The dipole moment μ_z of the aniline radical cation from density matrices under an energy cap

The aniline radical cation, C₆H₇N⁺, is the planar ring C(NH₂)–CH–CH–CH–CH–CH, numbered 1 to 6 in that order, with N7 on C1. The ring atoms lie on a circle in the yz plane, with z pointing from its centre to C1 and numbers increasing from +z towards +y, and outside bonds are radial (120° angles within substituents). Its bonds, and their symmetric copies, are C1–C2 = 1.44, C2–C3 = 1.38, C3–C4 = 1.42, C1–N7 = 1.34, N–H = 1.01 and C–H = 1.09 Å. Ĥ is the Coulomb Hamiltonian of 7 π electrons (42 more are frozen) in 7 orbitals: π₁² π₂² π₃² π₄¹ of Hartree–Fock (ROHF) in cc-pVDZ, and the 3 virtual π combinations closest to the STO-3G space. Its rounded integrals define a finite-basis problem, not the continuum one. Energies are in mEh, with totals counted from E(ROHF) = −285.510 Eh. The spin-averaged Fock levels are π₁ −738 (40% on N7), π₂ −629 (33% on N7), π₃ −541 (26% each on C2 and C6), π₄ −357 (37% on C4), π₅ 47 (39% on C1), π₆ 56 (26% each on C3 and C5) and π₇ 257 (17% each on C3 and C5). Percentages are uncertified weights of orbitals on atoms and, below, of vectors in excitations i → a of the ROHF determinant (only the largest are listed).

ψ is the lowest of 404 ²B₁ states (in C₂v), and A is the dipole moment μ_z, Σqz over all charges q, about the centre of nuclear charge (in D). Operators are projected on these states. Enclose ⟨A⟩ in ψ by semidefinite programs over the 365 elements of the spin-averaged one- and two-electron density matrices, given the electron number N, the spin S and an upper bound U on the energy. Only the mean of S² is imposed, which is weaker than working in the state of largest S_z. Bounds are rounded outwards. Widths are taken from the printed bounds; other table entries, intermediate steps and diagnostics use unrounded values.

The one-electron matrix of A has the rounded eigenvalues −11.01, −4.52, −1.05, −1.04, 5.53, 5.59, 9.02, and the frozen electrons add 8.08. Filling the unrounded ones from either end with 4 up spins and 3 down spins gives A₋ = −26.2 ≤ A ≤ A₊ = 47.4. Shell by shell, ROHF gives 8.079 (frozen electrons) − 2×5.361 (π₁) − 2×0.339 (π₂) + 2×2.050 (π₃) + 1.129 (π₄) ≈ 1.91. Every state has ⟨O†O⟩ ≥ 0 for O ~ aa (D), a†a† (Q) and a†a (G), and ⟨O†O + OO†⟩ ≥ 0 for aaa (T1) and a†aa (T2). For O ~ a†a that keep its spin and spatial symmetry, the eigenstate ψ also obeys 11 Brillouin equations ⟨[Ĥ, O]⟩ = 0 (B) and, being the lowest, stability, ⟨[O†, [Ĥ, O]]⟩ ≥ 0 (St). So ⟨A⟩ lies between the extremes of A over all density matrices that pass these tests and have ⟨Ĥ⟩ ≤ U; no gap is needed. With U = −68.68, from full CI, verified dual solutions give these intervals, whose widths are in units of 1.29, the distance from ROHF's 1.91 to the uncertified true 3.20:
conditions | largest block | seconds | energy ≥ | ⟨A⟩ | width
D and occupations ≤ 2 | 18 | 0.40 | −1579 | [−22.1, 36.8] | 46
DQ | 18 | 0.46 | −425 | [−6.3, 15.9] | 17
DQG | 29 | 1.2 | −90 | [−0.9, 7.3] | 6.4
DQG + B | 29 | 1.2 | −90 | [0.7, 5.7] | 3.9
DQG + T1 + T2 | 185 | 23 | −73.7 | [1.1, 5.2] | 3.2
DQG + T1 + T2 + B | 185 | 24 | −73.7 | [2.0, 4.4] | 1.9

B removes 39% of the DQG width. It cannot raise the energy bound, since the relaxed set is closed under orbital rotations. T1 and T2 take the distance from that bound to U from 21.32 to 5.02, for which a square-root law predicts a width of 8.2×√(5.02/21.32) ≈ 4.0; it is 4.1. Keeping occupations between 0 and 2, DQG + B gives [−0.9, 6.2] without D, [−0.2, 6.4] without Q and [−4.6, 15.1] without G.

On states of this N and S, with the squares O†O sorted by O's spin, the DQG certificates read, with rounded multipliers, A + 0.9 ⪰ 0.0953(U − Ĥ) + squares, whose mean in ψ includes 39% from singlet G, 20% from triplet G and 14% from singlet D; and 7.3 − A ⪰ 0.0931(U − Ĥ) + squares, whose mean in ψ includes 43% from singlet G, 23% from triplet G and 17% from singlet D. DQG's extreme one-electron density matrices (uncertified) differ most in:
element | of A | at the minimum | in ψ | at the maximum
π₂–π₄ | 5.67 | −0.149 | 0.063 | 0.263
π₄–π₅ | 4.43 | −0.074 | 0.030 | 0.051
π₃–π₆ | 3.28 | −0.060 | −0.008 | 0.063
π₁–π₄ | 0.29 | 0.011 | 0.018 | 0.104
The minimum has |⟨[Ĥ, O]⟩| = 120 for the rotation of π₃ into π₆, and a violated doublet T2 condition, led by a†(π₄) a(π₃) a(π₅). The maximum has |⟨[Ĥ, O]⟩| = 130 for the rotation of π₃ into π₆, and a violated doublet T2 condition, led by a†(π₆) a(π₅) a(π₁).

Looser caps give these intervals, beside the extremes over genuine states under the same cap:
cap U | all ²B₁ states (uncertified) | DQG | DQG + B | DQG + B + St
none | – | [−26.2, 47.4] | [−23.1, 45.8] | [−11.4, 26.9]
0 (ROHF) | [−4.2, 10.3] | [−5.0, 11.3] | [−2.0, 8.4] | [−2.0, 8.4]
−64.5 (CISD) | [1.3, 5.0] | [−1.3, 7.6] | [0.5, 6.0] | [0.5, 6.0]
−68.68 (full CI) | [3.14, 3.25] | [−0.9, 7.3] | [0.7, 5.7] | [0.7, 5.7]

Under the ROHF cap, DQG + B gives a narrower interval than perfect knowledge of which density matrices belong to states would. With no cap, B and St leave 52% of DQG's interval, and B alone 94%. ⟨A⟩ is positive, as DQG + B is the first to prove.